Three spins coupled to two boson modes

X and Z are Pauli matrices, a string is a product of them, and a₁ and a₂ annihilate bosons. Enclose the lowest eigenvalue E₀ of
  (a) H = Z₁Z₂ − 3X₁ − 3X₂ − 2X₃ + a₁†a₁ + (a₁ + a₁†)(Z₁ + Z₂ + 2Z₃) + 2a₂†a₂ + (a₂ + a₂†)(Z₁ + Z₃)
  (b) H = Z₁Z₂ − 3X₁ − X₂ − 3X₃ + a₁†a₁ + (a₁ + a₁†)(Z₁ + Z₂ + Z₃) + 2a₂†a₂ + (a₂ + a₂†)(Z₁ + 2Z₃)
  (c) H = −2Z₁Z₂ − 2X₁ − X₂ − X₃ + 2a₁†a₁ + (a₁ + a₁†)(2Z₁ + Z₂ + 2Z₃) + 4a₂†a₂ + (a₂ + a₂†)(Z₁ + Z₃)
  (d) H = −2Z₁Z₂ − 4X₁ − X₂ − 3X₃ + 2a₁†a₁ + (a₁ + a₁†)(2Z₁ + Z₂ + 2Z₃) + 2a₂†a₂ + (a₂ + a₂†)(Z₁ + 2Z₃)

Bounds are rounded outwards (lower ones down, upper ones up). Percentages come from the rounded numbers as printed.

(a) A mode of frequency ω that couples to a spin operator Q has ωa†a + (a + a†)Q = ω(a + Q/ω)†(a + Q/ω) − Q²/ω. The first term is nonnegative, and is dropped. Here Q²/ω is
  (Z₁ + Z₂ + 2Z₃)²/1 = 6 + 2Z₁Z₂ + 4Z₁Z₃ + 4Z₂Z₃, for a₁
  (Z₁ + Z₃)²/2 = 1 + Z₁Z₃, for a₂
so H ≥ −7 + K, with K = −Z₁Z₂ − 3X₁ − 3X₂ − 2X₃ − 5Z₁Z₃ − 4Z₂Z₃. On any set of mutually anticommuting strings P, Σ⟨P⟩² ≤ 1, because the operator Σ⟨P⟩P has the mean Σ⟨P⟩² and squares to that same number. These inequalities can be added with weights. The weighted sets
  1 × {Z₁Z₂, X₁}
  2 × {X₁, Z₁Z₃}
  2 × {X₃, Z₁Z₃}
  3 × {X₂, Z₂Z₃}
add up to ⟨Z₁Z₂⟩² + 3⟨X₁⟩² + 3⟨X₂⟩² + 2⟨X₃⟩² + 4⟨Z₁Z₃⟩² + 3⟨Z₂Z₃⟩² ≤ 8. By Cauchy–Schwarz, with each squared coupling divided by its coefficient in that sum,
  ⟨K⟩² ≤ 8·(1 + 9/3 + 9/3 + 4/2 + 25/4 + 16/3) = 494/3,
so E₀ ≥ −19.8323.

For an upper bound, give the spins (⟨Z⟩, ⟨X⟩) = (0.96, 0.28), (0.96, 0.28), (1, 0), so that ⟨Q⟩ is 3.92 for a₁ and 1.96 for a₂. A coherent state with a = −⟨Q⟩/ω adds −⟨Q⟩²/ω, and ⟨H⟩ = 0.96·0.96 − 3·0.28 − 3·0.28 − 15.3664 − 0.5·3.8416 = −18.0456.

Hence −19.8323 ≤ E₀ ≤ −18.0456, a gap of 9.9% of the trial energy's depth below the mean over all spin states with no bosons (at 0).

(b) Here Q²/ω is
  (Z₁ + Z₂ + Z₃)²/1 = 3 + 2Z₁Z₂ + 2Z₁Z₃ + 2Z₂Z₃, for a₁
  (Z₁ + 2Z₃)²/2 = 5/2 + 2Z₁Z₃, for a₂
so H ≥ −11/2 + K, with K = −Z₁Z₂ − 3X₁ − X₂ − 3X₃ − 4Z₁Z₃ − 2Z₂Z₃. The weighted sets
  1 × {Z₁Z₂, X₁}
  2 × {X₁, Z₁Z₃}
  2 × {X₃, Z₁Z₃}
  1 × {X₂, Z₂Z₃}
  1 × {X₃, Z₂Z₃}
add up to ⟨Z₁Z₂⟩² + 3⟨X₁⟩² + ⟨X₂⟩² + 3⟨X₃⟩² + 4⟨Z₁Z₃⟩² + 2⟨Z₂Z₃⟩² ≤ 7. By Cauchy–Schwarz,
  ⟨K⟩² ≤ 7·(1 + 9/3 + 1 + 9/3 + 16/4 + 4/2) = 98,
so E₀ ≥ −11/2 − 7√2 ≥ −15.3995.

For an upper bound, give the spins (⟨Z⟩, ⟨X⟩) = (0.96, 0.28), (0.96, 0.28), (0.96, 0.28), so that ⟨Q⟩ is 2.88 for a₁ and 2.88 for a₂. Then ⟨H⟩ = 0.96·0.96 − 3·0.28 − 0.28 − 3·0.28 − 8.2944 − 0.5·8.2944 = −13.48.

Hence −15.3995 ≤ E₀ ≤ −13.48, a gap of 14% of the trial energy's depth below the mean over all spin states with no bosons (at 0).

(c) Here Q²/ω is
  (2Z₁ + Z₂ + 2Z₃)²/2 = 9/2 + 2Z₁Z₂ + 4Z₁Z₃ + 2Z₂Z₃, for a₁
  (Z₁ + Z₃)²/4 = 1/2 + (1/2)Z₁Z₃, for a₂
so H ≥ −5 + K, with K = −4Z₁Z₂ − 2X₁ − X₂ − X₃ − (9/2)Z₁Z₃ − 2Z₂Z₃. The weighted sets
  5 × {Z₁Z₂, X₁}
  1 × {Z₁Z₂, X₂}
  3 × {X₁, Z₁Z₃}
  4 × {X₃, Z₁Z₃}
  3 × {X₂, Z₂Z₃}
add up to 6⟨Z₁Z₂⟩² + 8⟨X₁⟩² + 4⟨X₂⟩² + 4⟨X₃⟩² + 7⟨Z₁Z₃⟩² + 3⟨Z₂Z₃⟩² ≤ 16. By Cauchy–Schwarz,
  ⟨K⟩² ≤ 16·(16/6 + 4/8 + 1/4 + 1/4 + (81/4)/7 + 4/3) = 884/7,
so E₀ ≥ −16.2377.

For an upper bound, give the spins (⟨Z⟩, ⟨X⟩) = (−0.96, 0.28), (−0.96, 0.28), (−1, 0), so that ⟨Q⟩ is −4.88 for a₁ and −1.96 for a₂. Then ⟨H⟩ = −2·(−0.96)·(−0.96) − 2·0.28 − 0.28 − 0.5·23.8144 − 0.25·3.8416 = −15.5508.

Hence −16.2377 ≤ E₀ ≤ −15.5508, a gap of 4.4% of the trial energy's depth below the mean over all spin states with no bosons (at 0).

(d) Here Q²/ω is
  (2Z₁ + Z₂ + 2Z₃)²/2 = 9/2 + 2Z₁Z₂ + 4Z₁Z₃ + 2Z₂Z₃, for a₁
  (Z₁ + 2Z₃)²/2 = 5/2 + 2Z₁Z₃, for a₂
so H ≥ −7 + K, with K = −4Z₁Z₂ − 4X₁ − X₂ − 3X₃ − 6Z₁Z₃ − 2Z₂Z₃. The weighted sets
  6 × {Z₁Z₂, X₁}
  3 × {X₁, Z₁Z₃}
  6 × {X₃, Z₁Z₃}
  2 × {X₂, Z₂Z₃}
  1 × {X₃, Z₂Z₃}
add up to 6⟨Z₁Z₂⟩² + 9⟨X₁⟩² + 2⟨X₂⟩² + 7⟨X₃⟩² + 9⟨Z₁Z₃⟩² + 3⟨Z₂Z₃⟩² ≤ 18. By Cauchy–Schwarz,
  ⟨K⟩² ≤ 18·(16/6 + 16/9 + 1/2 + 9/7 + 36/9 + 4/3) = 1457/7,
so E₀ ≥ −21.4272.

For an upper bound, give the spins (⟨Z⟩, ⟨X⟩) = (0.96, 0.28), (0.96, 0.28), (0.96, 0.28), so that ⟨Q⟩ is 4.8 for a₁ and 2.88 for a₂. Then ⟨H⟩ = −2·0.96·0.96 − 4·0.28 − 0.28 − 3·0.28 − 0.5·23.04 − 0.5·8.2944 = −19.7504.

Hence −21.4272 ≤ E₀ ≤ −19.7504, a gap of 8.5% of the trial energy's depth below the mean over all spin states with no bosons (at 0).